The spinless Salpeter equation for a particle of mass 1 in the soft-core Coulomb potential

In the continuum in three dimensions (ħ = c = 1), H = √(p² + 1) + V(r), with V = −1.2/√(r² + 4). Bound the lowest level E for ℓ = 0, 1 and 2. Gaps are relative to the binding energy below 1.

Bounds are rounded outwards (lower ones down, upper ones up). Gaps and other percentages come from the printed numbers.

Two local substitutes for the root give lower bounds. One is Herbst's inequality, which in the sector ℓ is |p| ≥ C/r with C = 2Γ(ℓ/2 + 1)²/Γ(ℓ/2 + ½)². It's applied after √(p² + 1) ≥ s|p| + √(1 − s²) for any s in [0, 1]. The other uses that the square root is operator monotone: for any φ(r), 1 + p² ≥ M = 1 + φ′ + (2ℓ + 2)φ/r − φ², so H ≥ V + √M if M ≥ 0. From above, the root lies below each tangent (1 + p² + μ²)/(2μ), which gives a Schrödinger operator, and Ritz's method can take it exactly in momentum space. All bounds are proved in interval arithmetic. Brackets show the gap to the best bound on the other side.

For ℓ = 0, where the binding energy is about 0.259 (uncertified):
- With C = 2/π and s = 0.4, V + 0.4C/r ≥ −0.3103, with its minimum at r ≈ 1.5, and the mass adds about 0.9165, so E ≥ 0.606 (52%).
- φ = 0.296r e^(−0.2r) gives M = 1 + 0.888e^(−0.2r) − 0.0592r e^(−0.2r) − 0.087616r²e^(−0.4r) and E ≥ 0.7358 (2.0%), tightest at r ≈ 1.1 and 4.4.
- φ = 0.2r e^(−0.2r) + 0.185r/√(4 + r²) gives M = 1 + 0.6e^(−0.2r) − 0.04r e^(−0.2r) + 0.555/√(4 + r²) − 0.04r²e^(−0.4r) − 0.074r²e^(−0.2r)/√(4 + r²) − 0.034225r²/(4 + r²) − 0.185r²/(4 + r²)^(3/2) and E ≥ 0.7381 (1.1%), tightest at r ≈ 1.5 and 3.8.
- The best φ solves a Klein–Gordon problem: a validated node count shows 1 + p² ≥ max(0.74044 − V, 0)², so E ≥ 0.74044 (0.18%).
- The nonrelativistic tangent μ = 1 adds 1 to the level of p²/2 + V, at most −0.249764, so E ≤ 0.75024 (3.8%).
- The tangent μ = 1.1 adds about 1.004545 to the level of p²/2.2 + V, at most −0.259232, so E ≤ 0.74532 (1.9%).
- The radial function e^(−0.49r) has ⟨V⟩ ≈ −0.359642 and ⟨p²⟩ = 0.2401, so Jensen's inequality would put its kinetic term below 1.113598. Its momentum density, ∝ p²/(p² + 0.2401)⁴, gives about 1.104781, so E ≤ 0.74514 (1.8%).
- Polynomials of 4, 6 and 8 terms times e^(−r) give E ≤ 0.7410069, 0.7409153 and 0.7409146 (1.5 s).
So 0.74044 ≤ E ≤ 0.7409146, a gap of 0.18%. The last Ritz step gained 0.15% of that.

For ℓ = 1, where the binding energy is about 0.140 (uncertified):
- With C = π/2 and s = 0.46, V + 0.46C/r ≥ −0.0923, with its minimum at r ≈ 3.2, and the mass adds about 0.8879, so E ≥ 0.795 (47%).
- φ = 0.5r/√(4 + r²) gives M = 1 + 2.5/√(4 + r²) − 0.25r²/(4 + r²) − 0.5r²/(4 + r²)^(3/2) and E ≥ 0.8581 (1.5%), tightest at r ≈ 4.7.
- φ = 0.46r/√(4 + r²) + 0.85r/(100 + r²) gives M = 1 + 2.3/√(4 + r²) − 0.2116r²/(4 + r²) + 4.25/(100 + r²) − 0.46r²/(4 + r²)^(3/2) − 0.782r²/((100 + r²)√(4 + r²)) − 2.4225r²/(100 + r²)² and E ≥ 0.85962 (0.43%), tightest at r ≈ 3.6 and 8.3.
- The best φ gives E ≥ 0.86004 (0.13%).
- The nonrelativistic tangent μ = 1 adds 1 to the level of p²/2 + V, at most −0.132773, so E ≤ 0.86723 (5.1%).
- The tangent μ = 1.096 adds about 1.004204 to the level of p²/2.192 + V, at most −0.141078, so E ≤ 0.86313 (2.2%).
- The radial function r e^(−0.47r) has ⟨V⟩ ≈ −0.239799 and ⟨p²⟩ = 0.2209, so Jensen's inequality would put its kinetic term below 1.104944. Its momentum density, ∝ p⁴/(p² + 0.2209)⁶, gives about 1.100620, so E ≤ 0.86083 (0.56%).
- Polynomials of 4, 6 and 8 terms times r e^(−0.8r) give E ≤ 0.8603213, 0.8602301 and 0.8602289 (2.0 s).
So 0.86004 ≤ E ≤ 0.8602289, a gap of 0.13%. The last Ritz step gained 0.64% of that.

For ℓ = 2, where the binding energy is about 0.0764 (uncertified):
- With C = 8/π and s = 0.4, V + 0.4C/r ≥ −0.01999, with its minimum at r ≈ 5.9, and the mass adds about 0.91652, so E ≥ 0.8965 (36%).
- φ = 0.385r/√(1 + r²) gives M = 1 + 2.695/√(1 + r²) − 0.148225r²/(1 + r²) − 0.385r²/(1 + r²)^(3/2) and E ≥ 0.9225 (1.5%), tightest at r ≈ 6.4.
- φ = 0.34r/√(1 + r²) + 0.89r/(100 + r²) gives M = 1 + 2.38/√(1 + r²) − 0.1156r²/(1 + r²) + 6.23/(100 + r²) − 0.34r²/(1 + r²)^(3/2) − 0.6052r²/((100 + r²)√(1 + r²)) − 2.5721r²/(100 + r²)² and E ≥ 0.92323 (0.55%), tightest at r ≈ 5.1 and 10.
- The best φ gives E ≥ 0.923610 (0.057%).
- The nonrelativistic tangent μ = 1 adds 1 to the level of p²/2 + V, at most −0.0730161, so E ≤ 0.926984 (4.4%).
- The tangent μ = 1.068 adds about 1.0021648 to the level of p²/2.136 + V, at most −0.0772298, so E ≤ 0.924935 (1.7%).
- The radial function r² e^(−0.39r) has ⟨V⟩ ≈ −0.1480846 and ⟨p²⟩ = 0.1521, so Jensen's inequality would put its kinetic term below 1.0733593. Its momentum density, ∝ p⁶/(p² + 0.1521)⁸, gives about 1.0717697, so E ≤ 0.923686 (0.099%).
- Polynomials of 4, 6 and 8 terms times r² e^(−0.6r) give E ≤ 0.92371776, 0.92365402 and 0.92365333 (2.1 s).
So 0.923610 ≤ E ≤ 0.92365333, a gap of 0.057%. The last Ritz step gained 1.6% of that.

The step from ℓ = 0 to ℓ = 1 is therefore between 0.11912 and 0.11979.